An electron in a layer with a magnetic field: hypervirial bounds

In effective atomic units, H = −½ d²/dz² + 0.125z² acts in the 1D continuum region 0 < z < 2, with ψ = 0 on both walls. A magnetic field B = 0.5 lies in the plane of the walls, and the momentum along them centres its parabola at z = 0. Use moments of the density to locate E, the lowest level, and its force on the wall at z = R = 2, meaning −∂E/∂R at fixed potential.

Bounds, including intermediate ones, are rounded outwards (lower ones down, upper ones up), and the e at which the search starts is rounded down. Gaps come from the printed numbers.

With z = 2x and e = 8E, u = ψ obeys −u″ + Qu = eu, where Q = 4x². Let ∫u² dx = 1 and w = u′(1)². For g(0) = 0, the commutator with g∂ + ∂g gives ⟨Dg⟩ = g(1)w, where Dg = ½g‴ + 2(e − Q)g′ − Q′g. So
  g = x: w = 2e − 16⟨x²⟩
  g = x²: w = 4e⟨x⟩ − 24⟨x³⟩
  g = x³: w = 6e⟨x²⟩ + 3 − 32⟨x⁴⟩
  g = x⁴: w = 8e⟨x³⟩ + 12⟨x⟩ − 40⟨x⁵⟩
  g = x⁵: w = 10e⟨x⁴⟩ + 30⟨x²⟩ − 48⟨x⁶⟩
  g = x⁶: w = 12e⟨x⁵⟩ + 60⟨x³⟩ − 56⟨x⁷⟩
  g = x⁷: w = 14e⟨x⁶⟩ + 105⟨x⁴⟩ − 64⟨x⁸⟩
If Dg > 0 inside and g(1) ≤ 0, the two sides have opposite signs, so no level has that e. Dg is linear in e, so checking two energies excludes all between. The windows below are placed knowing the levels, from local-energy bounds.

Since 0.125z² ≥ 0, and the lowest level without it is at least 1.233, E ≥ 1.233. The search therefore starts at e = 9.

g = 4x − 2x² − 11x³ − 46x⁴ + 149x⁵ − 134x⁶ + 40x⁷ has g(1) = 0 and
  Dg = e(8 − 8x − 66x² − 368x³ + 1490x⁴ − 1608x⁵ + 560x⁶) − 33 − 552x + 4406x² − 7992x³ + 4552x⁴ + 1840x⁵ − 7152x⁶ + 7504x⁷ − 2560x⁸.
At e = 9 that is 39 − 624x + 3812x² − 11304x³ + 17962x⁴ − 12632x⁵ − 2112x⁶ + 7504x⁷ − 2560x⁸, which stays above 0.34 on 0 < x < 1, coming closest near x = 0.79.
At e = 10.5 that is 51 − 636x + 3713x² − 11856x³ + 20197x⁴ − 15044x⁵ − 1272x⁶ + 7504x⁷ − 2560x⁸, which stays above 0.074 on 0 < x < 1, coming closest near x = 0.46.
This excludes 9 ≤ e ≤ 10.5.

g = −5x² + 9x³ + 32x⁴ − 96x⁵ + 85x⁶ − 25x⁷ has g(1) = 0 and
  Dg = e(−20x + 54x² + 256x³ − 960x⁴ + 1020x⁵ − 350x⁶) + 27 + 384x − 2880x² + 5220x³ − 2913x⁴ − 1280x⁵ + 4608x⁶ − 4760x⁷ + 1600x⁸.
At e = 18 that is 27 + 24x − 1908x² + 9828x³ − 20193x⁴ + 17080x⁵ − 1692x⁶ − 4760x⁷ + 1600x⁸, which stays above 2.7 on 0 < x < 1, coming closest near x = 0.65.
At e = 24 that is 27 − 96x − 1584x² + 11364x³ − 25953x⁴ + 23200x⁵ − 3792x⁶ − 4760x⁷ + 1600x⁸, which stays above 0.81 on 0 < x < 1, coming closest near x = 0.21.
This excludes 18 ≤ e ≤ 24.

Local-energy bounds show that the lowest level is the only one between e = 10.5 and 18, with the next Δ ≈ 29.8 higher. For each degree of g, linear programs extend chains of excluded windows inwards from those two values until the steps become small, each aimed part of the way to the known level and checked exactly. On what is left, any g with g(1) = 1 puts w between the extremes of Dg.
degree | new windows | e ≥ | e ≤ | gap/Δ | w ≥ | w ≤ | seconds
4 | 0 | 10.5 | 18.0 | 0.25 | 16 | 32 | 0.07
6 | 10 | 10.5 | 13.7 | 0.11 | 16.6 | 22.7 | 0.2
8 | 15 | 10.89 | 11.14 | 0.0084 | 17.42 | 17.88 | 0.4
10 | 17 | 10.9774 | 10.9868 | 3.2e-4 | 17.573 | 17.591 | 0.5
12 | 12 | 10.98247 | 10.98279 | 1.1e-5 | 17.58293 | 17.58350 | 0.5
The best of these give 1.372808 ≤ E ≤ 1.372849, and the force w/(2R³) = w/16 lies between 1.098933 and 1.098969.

The eigenfunction has e ≈ 10.98, ⟨x⟩ ≈ 0.4913 and ⟨x²⟩ ≈ 0.2739 (uncertified), so the first relation reads w ≈ 21.96 − 4.38 ≈ 17.6.